The one-dimensional exponential model of H₂

Two electrons on a continuous line repel by w(r) = exp(−r/2), in atomic units. Fixed nuclei of charges 1 and 1 at x = −1.25 and 1.25 attract each with v(x) = −exp(−|x + 1.25|/2) − exp(−|x − 1.25|/2). E is the lowest singlet, and E′ the second singlet. Nuclear repulsion is not included.

Bounds, including those on v and orbital energies, are rounded outwards (lower ones down, upper ones up). Gaps come from the printed numbers.

Cutting the line at ±16 with Neumann conditions can only lower E, and v ≥ −0.001 outside. With one or two electrons out there, their repulsion dropped and the rest bounded as below, the energy is at least −1.001 − 0.001 = −1.002 or −2 × 0.001 = −0.002. So a lower bound for |x| < 16 holds on the whole line, up to −1.002.

At the nuclei, v(1.25) = −exp(−1.25) − 1 = −1.287. Inside the cuts, orbitals 1 to 7 have energies of at least −1.001, −0.665, −0.291, −0.121, −0.021, 0.002, 0.024. Dropping w gives E ≥ −2 × 1.001 = −2.002.

A preliminary trial state gives E ≤ −1.51. Bazley's inequality w ≥ P[P(w + c)⁻¹P]⁻¹P − c holds for any projection P and shift c > 0. If P keeps the orbital products with energy under the cutoff −1.51 + c, all others stay at or above −1.51, and a finite matrix gives the bound. For the orbitals (1,1) alone, ⟨w⟩ ≈ 0.563 would become 1/1.606 − 0.15 ≈ 0.473 at c = 0.15. The cutoff −1.36 keeps (1,1) and (1,2), where 1/(w + 0.15) ≈ [[1.606, 0], [0, 1.531]]. From unrounded entries and orbital energies, H becomes [[−1.5293, 0], [0, −1.1617]], which gives −1.530. The best trial state's main configurations in the first eight orbitals have these uncertified weights.
orbitals | energy | in that matrix's lowest state | in the best trial state (hard-wall orbitals)
(1,1) | −2 × 1.001 = −2.002 | 1.0000 | 0.8746
(2,2) | −2 × 0.665 = −1.330 | left out | 0.0696
(1,3) | −1.001 − 0.291 = −1.292 | left out | 0.0530
(1,5) | −1.001 − 0.021 = −1.022 | left out | 0.0009
(1,7) | −1.001 + 0.024 = −0.977 | left out | 0.0004
(2,4) | −0.665 − 0.121 = −0.786 | left out | 0.0003
(3,3) | −2 × 0.291 = −0.582 | left out | 0.0003
all others | – | under 0.0005 | 0.0009

Rayleigh–Ritz with walls at ±16 gives upper bounds, and gaps are relative to w's effect, 0.486.
c | cutoff | Neumann states | lower | upper | gap | time
0.15 | −1.36 | 2 | −1.530 | −1.439 | 19% | 20 ms
0.5 | −1.01 | 6 | −1.5181 | −1.5138 | 0.88% | 20 ms
1 | −0.51 | 22 | −1.5169 | −1.5153 | 0.33% | 30 ms
2 | 0.49 | 92 | −1.51638 | −1.51584 | 0.11% | 40 ms
5 | 3.49 | 349 | −1.516180 | −1.516080 | 0.021% | 0.12 s
15 | 13.49 | 1188 | −1.516142 | −1.516130 | 0.0025% | 1.9 s
So −1.516142 ≤ E ≤ −1.516130. Removing one electron leaves H₂⁺ in [−1.00093, −1.00092], costing 0.515200 to 0.515222.

The same method encloses the other state.
state | bound without w (inside the cuts) | main orbitals and weight | lower | upper | minus E
second singlet | −1.666 | (1,2), 75% | −1.168341 | −1.168328 | [0.347789, 0.347814]

Moving the two nuclei gives:
distance | nuclear repulsion | that plus E | E′ − E
1.5 | w(1.5) = 0.4724 | [−1.26489, −1.26477] | [0.43298, 0.43314]
2 | w(2) = 0.3679 | [−1.25383, −1.25374] | [0.38538, 0.38552]
2.5 | w(2.5) = 0.2865048 | [−1.229638, −1.229625] | [0.347789, 0.347814]
3 | w(3) = 0.2231 | [−1.20473, −1.20469] | [0.32413, 0.32423]
4 | w(4) = 0.1353 | [−1.17263, −1.17261] | [0.31700, 0.31707]
The total rises at each step outwards.